Sturmian bounds for H₈⁷⁺ as a piece of the diamond lattice

Nuclei 1–8, each of charge 1, are fixed at (0,1,2), (1,2,1), (2,1,0), (2,3,2), (3,0,1), (3,2,3), (4,1,2) and (5,2,1), in units of 1/√3. An electron in ℝ³, at distances r₁, …, r₈ from them, has H = −½Δ − 1/r₁ − … − 1/r₈ in atomic units. We enclose its ground energy E.

Bounds are rounded outwards (lower ones down, upper ones up), and the ratios Mv/v up for E's lower bound and down for its upper one. Gaps and percentages of −E come from the printed bounds.

The point group C₂h makes the sites within {1,8}, {2,7} and {3–6} equivalent. The table gives the distances Rᵢⱼ, the potential of the other charges Zⱼ, and ⟨H⟩ (rounded up) in each nucleus's own 1s orbital. Distances, overlaps and matrices are shown rounded, but used unrounded.
site | to 1 | to 2 | to 3 | to 4 | to 5 | to 6 | to 7 | to 8 | Σ Zⱼ/Rᵢⱼ | 1s energy
1 | 0 | 1 | 1.63 | 1.63 | 1.91 | 1.91 | 2.31 | 3 | 4.04 | −4.05
2 | 1 | 0 | 1 | 1 | 1.63 | 1.63 | 1.91 | 2.31 | 5.18 | −4.69
3 | 1.63 | 1 | 0 | 1.63 | 1 | 1.91 | 1.63 | 1.91 | 4.88 | −4.58
Site 2 gives E ≤ −4.69, and merging all 8 units of charge gives E ≥ −32.

In the inner product of −½Δ + k²/2, k/rᵢ = Σₙ Pᵢₙ/n, where Pᵢₙ projects on the n² Sturmians of shell n about site i (hydrogen orbitals, all with exponent k). So H ≥ −k²/2 exactly when K = Σ ZᵢPᵢₙ/n is at most k (Birman–Schwinger). Past shell N, replacing 1/n by 1/(N+1) raises K and gives a lower bound on E, while replacing it by 0 gives an upper bound. As Σₙ Pᵢₙ = 1, either leaves a finite matrix.

For N = 1, K ≤ 4 + ½Σ ZᵢPᵢ₁, and that sum's nonzero eigenvalues are those of Mᵢⱼ = S(Rᵢⱼ)Zⱼ, with the overlap S(R) = (1+kR)e^(−kR). For a positive v, the top one lies between the least and greatest (Mv)ᵢ/vᵢ (Collatz–Wielandt). At k = 4.6, S(1) = 0.056, S(1.63) = 0.0047, S(1.91) = 0.0015 and the rest are under 0.0005. Here are M, with its columns summed over equivalent sites, and a v:
M | 1,8 | 2,7 | 3–6 | v | Mv/v
1 | 1.000 | 0.057 | 0.012 | 1 | 1.069
2 | 0.057 | 1.001 | 0.122 | 1 | 1.180
3 | 0.006 | 0.061 | 1.062 | 1 | 1.130
So K ≤ 4 + 1.180/2 ≤ 4.6, and E ≥ −10.58.
For the upper bound, K ≥ Σ ZᵢPᵢ₁. At k = 2.2, S(1) = 0.355, S(1.63) = 0.126, S(1.91) = 0.077, S(2.31) = 0.038 and S(3) = 0.010. Here are M, with its columns summed over equivalent sites, and a v:
M | 1,8 | 2,7 | 3–6 | v | Mv/v
1 | 1.010 | 0.392 | 0.407 | 7 | 2.208
2 | 0.392 | 1.077 | 0.962 | 11 | 2.201
3 | 0.204 | 0.481 | 1.558 | 10 | 2.229
So K reaches 2.201 ≥ 2.2, and E ≤ −2.42.

More shells, with k tuned, give these bounds in interval arithmetic. Only functions invariant under C₂h are needed, as the ground state is positive.
N | functions | tail 8/(N+1) | lower | upper | gap/(−E) | time
1 | 3 | 4 | −10.5 | −2.4 | 135% | 20 ms
2 | 13 | 8/3 | −6.79 | −4.00 | 47% | 10 ms
3 | 34 | 2 | −6.15 | −5.21 | 16% | 10 ms
4 | 70 | 8/5 | −6.04 | −5.78 | 4.3% | 20 ms
6 | 203 | 8/7 | −6.006 | −5.970 | 0.60% | 40 ms
8 | 444 | 8/9 | −6.000 | −5.986 | 0.23% | 0.1 s
12 | 1378 | 8/13 | −5.9968 | −5.9925 | 0.072% | 1.6 s
13 | 1729 | 4/7 | −5.9964 | −5.9930 | 0.057% | 2.5 s
From N = 8 to 13 the gap falls like N^−2.9. The upper bound passes site 2's −4.69 by N = 3. An uncertified Ritz calculation in 380 Gaussians gives −5.9951.

A cut only misprices the weight beyond it. Here, uncertified, are the N = 13 trial state's weights ⟨Pᵢₙ⟩ in percent, the Gaussians' ⟨1/rᵢ⟩ = −∂E/∂Zᵢ, and the same derivative of the N = 2 lower bound.
site | n=1 | 2 | 3 | 4 | 5 | 6 | n>6 | ⟨1/rᵢ⟩ | at N=2
1 | 3.3 | 14.2 | 31.1 | 31.5 | 14.0 | 3.2 | 2.7 | 0.674 | 1.05
2 | 17.6 | 32.0 | 29.4 | 14.9 | 4.1 | 0.8 | 1.2 | 1.01 | 1.41
3 | 14.5 | 32.0 | 33.5 | 15.2 | 2.9 | 0.8 | 1.1 | 0.966 | 1.30
So ⟨−½Δ⟩ ≈ −5.995 + 2×0.674 + 2×1.01 + 4×0.966 ≈ 1.2. Cutting only some sites from 8 shells to 2 drops the lower bound from −6.000 to −6.256 for {1,8} (4.3% of −E), −6.214 for {3–6} (3.6%) and −6.103 for {2,7} (1.7%).

Taking one nucleus away, with the others fixed, releases its repulsion less the rise in E:
removed | N | new E | repulsion lost | net energy released
1 | 9 | [−5.3777, −5.3698] | [4.0355, 4.0356] | [3.408, 3.421]
2 | 9 | [−5.1569, −5.1480] | [5.1799, 5.1800] | [4.331, 4.344]
3 | 7 | [−5.161, −5.141] | [4.8815, 4.8816] | [4.026, 4.050]
Losing nucleus 2 provably releases most among these.